Extinction rate of a population with infection, pair reproduction and death by isolation

Each site of an infinite chain is empty (0) or holds a particle (1). Strings of adjacent sites change as follows:
1 → 0 at rate 1
10 → 11 and 01 → 11 at rate 0.25 each
110 → 111 and 011 → 111 at rate 0.5 each
010 → 000 at rate 0.25
Bound the gap α above the empty state: the supremum of the rates at which the mean particle number decays exponentially from every finite start.

Bounds are rounded outwards (lower ones down, upper ones up). Percentages come from the printed bounds.

Let [w] count the occurrences of a pattern w, with * for any site, and let a prime denote the expected rate of change. Empty sites can be eliminated, as in [10] = [1] − [11]. Then
[1]′ = −0.75[1] + [11] − 1.25[111]
[11]′ = 0.5[1] − 1.5[11] + 0.5[1*1] − 1.5[111] + 0.5[1*11] + 0.5[11*1] − [1111]
[111]′ = 1.5[11] + 0.5[1*1] − 5[111] + 0.75[1*11] + 0.75[11*1] − 1.5[1111] + [11*11] − [11111]

Lower bounds. These equations need not close. It is enough to find a combination F, at least a multiple of the particle number, with F′ ≤ −γF in every finite configuration; then α ≥ γ.
- F = [1] has F′ = −0.75[1] + [11] − 1.25[111]. On the configurations 1, 11, 101, 111, 1001, 1011, 1101, 1111, −F′/F is 0.75, 0.25, 0.75, 0.50, 0.75, 0.42, 0.42, 0.63. In general −F′ − 0.25F = 0.5[010] + 0.75[111] ≥ 0, so α ≥ 0.25.
- F = 5[1] + 2[11] − 2[111] = 5[1] + 2[011] has F′ = −2.75[1] − [11] + 0.75[111] − 0.5[1*11] − 0.5[11*1] + [1111] − 2[11*11] + 2[11111]. On the configurations 1, 11, 101, 111, 1001, 1011, 1101, 1111, −F′/F is 0.55, 0.54, 0.55, 0.56, 0.55, 0.57, 0.57, 0.57. In general −F′ − 0.54F = 0.01[1] + 0.04[101] + 0.29[111] + 0.04[0010] + 0.46[1011] + 0.5[1101] + 2[11011] ≥ 0, so α ≥ 0.54.

Upper bounds. Ending the process once its particles span more than 3 sites only speeds the decay. The shapes 1, 11, 101, 111 then have the generator G = [[−1.75,0.5,0,0], [2,−3.5,0,1.5], [2.5,0,−3.5,0.5], [0,2,1,−4.5]]. The vector f = (13, 20, 16, 16) has −Gf = (12.75, 20, 15.5, 16) ≤ 1.00f, so α ≤ 1.00. Widths 2, 4, 6, 9, 12 with f optimized give 1.30, 0.803, 0.636, 0.574, 0.5631 (the last in 4 s).

An F with F′ ≥ −γF likewise gives α ≤ γ. Linear programs over the patterns up to each length, verified in integers, give:
length | α ≥ | α ≤ | seconds
1 | 0.250 | 1.00 | 0.2
2 | 0.250 | 0.868 | 0.2
3 | 0.552 | 0.660 | 0.2
4 | 0.5573 | 0.611 | 0.2
5 | 0.5603 | 0.584 | 0.3
6 | 0.5608 | 0.573 | 0.7
8 | 0.5610 | 0.5641 | 11

So 0.5610 ≤ α ≤ 0.5631, a width of 0.37% of the upper bound. Counts of single sites reach 44% of the upper bound.